Sums of squares for the gap of a 6-state chain with a matrix-product ground state

On an infinite chain with the states |0⟩, |1⟩, |2⟩, |3⟩, |4⟩, |5⟩, Ω has amplitudes ⋯A(s₁)A(s₂)⋯, where
A(0) = [[0,0,0], [0,0,0], [1,0,0]]
A(1) = [[0,1,0], [0,0,1], [0,0,0]]
A(2) = [[0,0,0], [1,0,0], [0,−2,0]]
A(3) = [[1,0,0], [0,−2,0], [0,0,1]]
A(4) = [[1,0,0], [0,1,0], [0,0,−1]]
A(5) = [[0,0,2], [0,0,0], [0,0,0]]
In H = Σhᵢ, each h projects 2 adjacent sites on the kernel of their density matrix in Ω. Bound the bulk gap Δ.

All bounds are rounded outwards (lower ones down, upper ones up). The percentage width comes from the printed bounds, as does the percentage after “at least”, which is rounded down.

The entries of A(s₁)A(s₂) give the 2-site states that occur in Ω:
(1,1): |12⟩ + |33⟩ + |34⟩ + |43⟩ + |44⟩ + 2|50⟩
(1,2): −2|13⟩ + |14⟩ + |31⟩ + |41⟩ − 4|52⟩
(1,3): |11⟩ + 2|35⟩ + 2|45⟩ + 2|53⟩ − 2|54⟩
(2,1): |10⟩ + |23⟩ + |24⟩ − 2|32⟩ + |42⟩
(2,2): −2|12⟩ + |21⟩ + 4|33⟩ − 2|34⟩ − 2|43⟩ + |44⟩
(2,3): |13⟩ − |14⟩ + 2|25⟩ − 2|31⟩ + |41⟩
(3,1): |03⟩ + |04⟩ − 2|22⟩ + |30⟩ − |40⟩
(3,2): |01⟩ + 4|23⟩ − 2|24⟩ − 2|32⟩ + 2|42⟩
(3,3): 2|05⟩ − 2|21⟩ + |33⟩ − |34⟩ − |43⟩ + |44⟩
They span 9 of 36 dimensions. Products of length 2 span all 3×3 matrices and 3 sites have exactly 9 zero-energy states. So on any longer stretch those differ only by their end indices, and Ω is the infinite chain's only one. The range of h, split into the parts P that it does not mix, is the orthogonal complement, spanned by these vectors:
P₁: |00⟩; |02⟩; |15⟩; |20⟩; |51⟩; |55⟩
P₂: |10⟩ + |32⟩ + |42⟩; |23⟩ + |24⟩ + |32⟩; 2|01⟩ − |10⟩ + |24⟩; 2|10⟩ − |24⟩ − |42⟩
P₃: |03⟩ − |04⟩; |03⟩ − |30⟩; |03⟩ + |40⟩; |04⟩ + |22⟩ + |30⟩
P₄: |34⟩ − |43⟩; |05⟩ + |21⟩ + |34⟩ + |44⟩ − |50⟩; |05⟩ − 2|12⟩ + |34⟩ + |43⟩; |05⟩ + |33⟩ + |43⟩ − 2|44⟩; |05⟩ + |21⟩ − |33⟩ − |34⟩ − |43⟩ − |44⟩ + 2|50⟩
P₅: |35⟩ − |45⟩; |35⟩ − |53⟩; |35⟩ + |54⟩; 2|11⟩ − |35⟩
P₆: |13⟩ + |31⟩ + |41⟩; |14⟩ + |25⟩ − |41⟩; |13⟩ − |25⟩ − |31⟩ − |41⟩ − |52⟩; |13⟩ − 2|14⟩ + |31⟩ − |41⟩ − |52⟩

The transfer map E(X) = ΣA(s)XA(s)ᵀ is [[2,1,4], [1,5,1], [1,4,2]] on X₁₁,X₂₂,X₃₃, [[−1,1], [−2,−3]] on X₁₂,X₂₃ (likewise transposed) and 0 on X₁₃ (likewise transposed). From x²(x − 1)²(x − 7)(x² + 4x + 5)² = 0 its top eigenvalue is λ = 7, with left eigenvector L = diag(2, 7, 3) and right R = diag(1, 1, 1). The next in modulus is 2.236e^(±0.85πi), so the correlation length is 0.876.

One site has density matrix [[3,0,0,0,0,0], [0,9,0,0,0,0], [0,0,19,0,0,0], [0,0,0,33,−15,0], [0,0,0,−15,12,0], [0,0,0,0,0,8]]/84. A single mode Σₓe^(ikx)(Oₓ − ⟨O⟩)Ω is orthogonal to Ω, so Δ is at most its energy f/S, where f and S are the Fourier sums over all x of ⟨O₀†HOₓ⟩ and of the connected Cₓ = ⟨O₀†Oₓ⟩. The 9 best distinct bounds from the |s⟩⟨t|, with k the best multiple of π/2 or π/3 for each O:
O | ⟨O⟩ | C₀, C₁, C₂ | f | k | S | Δ ≤
|2⟩⟨0| | 0 | 1/28, 0, −1/686 | 0.03927 + (3/392) cos k | 2π/3 | 0.03901 | 0.909
|2⟩⟨1| | 0 | 3/28, −1/42, 0 | 0.0977 − 0.0275 cos k | π | 13/84 | 0.809
|2⟩⟨3| | 0 | 11/28, −19/294, 1/98 | 0.299 + 0.0343 cos k | π | 15/28 | 0.495
|2⟩⟨4| | 0 | 1/7, −5/588, 1/1372 | 0.124 + 0.0148 cos k | π | 29/182 | 0.686
|3⟩⟨1| | 0 | 3/28, −3/98, −2/1029 | 0.0952 − 0.0162 cos k | 2π/3 | 0.149 | 0.694
|3⟩⟨2| | 0 | 19/84, −19/294, 1/98 | 0.236 − 0.0219 cos k | π | 31/84 | 0.699
|3⟩⟨3| | 11/28 | 187/784, 5/112, 11/784 | 0.311 − 0.0114 cos k | 0 | 285/784 | 0.825
|3⟩⟨4| | −5/28 | 87/784, 19/784, 37/5488 | 0.133 + 0.0103 cos k | 0 | 415/2352 | 0.813
|3⟩⟨5| | 0 | 2/21, 2/147, 0 | 0.107 + 0.0159 cos k | 0 | 6/49 | 1.01
Optimizing a plane wave of one tensor B that replaces the A's on 1, 2 sites (45, 270 parameters, 0.2 s) gives Δ ≤ 0.134, 0.1291 at k = π.

Lower bounds. Let εₘ be the least nonzero level of m consecutive terms with open ends. Terms more than 1 apart commute, so their products are ≥ 0, and ‖h‖ ≤ 1. Squaring the block and adding its translates, as Knabe did, then gives Δ ≥ (mεₘ − 1)/(m − 1), which no length below makes positive. More flexibly, a semidefinite program makes Σᵢⱼhᵢhⱼ/(m − |i − j|) − γΣhᵢ/m + Y⊗1 − 1⊗Y ≥ 0 on the block, where Y acts on the excited states of m − 1 terms, within each class of strings that they connect. Over all translates Y cancels and only distant products are missing, so H² ≥ γH and Δ ≥ γ.
m | largest matrix | εₘ ≥ | unknowns in Y | γ | seconds
2 | 38 | 0.2175 | 61 | fails (≈ −0.18) | 0.1
3 | 196 | 0.1892 | 2678 | 0.1194 | 13

What mattered at m = 3. Each version of that inequality is limited by a worst block state (uncertified), whose products at distance 0, 1, … add up to about the best γ, in units of its energy. With Y = 0 it has 29, 51, 20% of its energy on successive terms, whereas Y forces equal shares.
version | % of its energy in the leading parts of h | products by distance | γ
Y = 0 | P₃: 41, P₄: 24, P₂: 23, P₁: 9, the rest: 3 | 1.000, −1.215, 0.012 | none
no products beyond distance 1 | P₂: 27, P₄: 23, P₃: 18, P₆: 17, the rest: 15 | 1.0000, −0.9754 | 0.0246
full | P₂: 32, P₃: 30, P₄: 23, P₁: 8, the rest: 7 | 1.000, −0.908, 0.028 | 0.1194
The best trial state puts 8, 31, 31, 24, <1, 6% of its energy in P₁, P₂, P₃, P₄, P₅, P₆.

So 0.1194 ≤ Δ ≤ 0.1291, a width of 7.5% of the upper bound. The level ε₃ exceeds Δ by at least 46%. A ring of 5 sites has gap 0.150 (uncertified), but these bounds are for the infinite chain.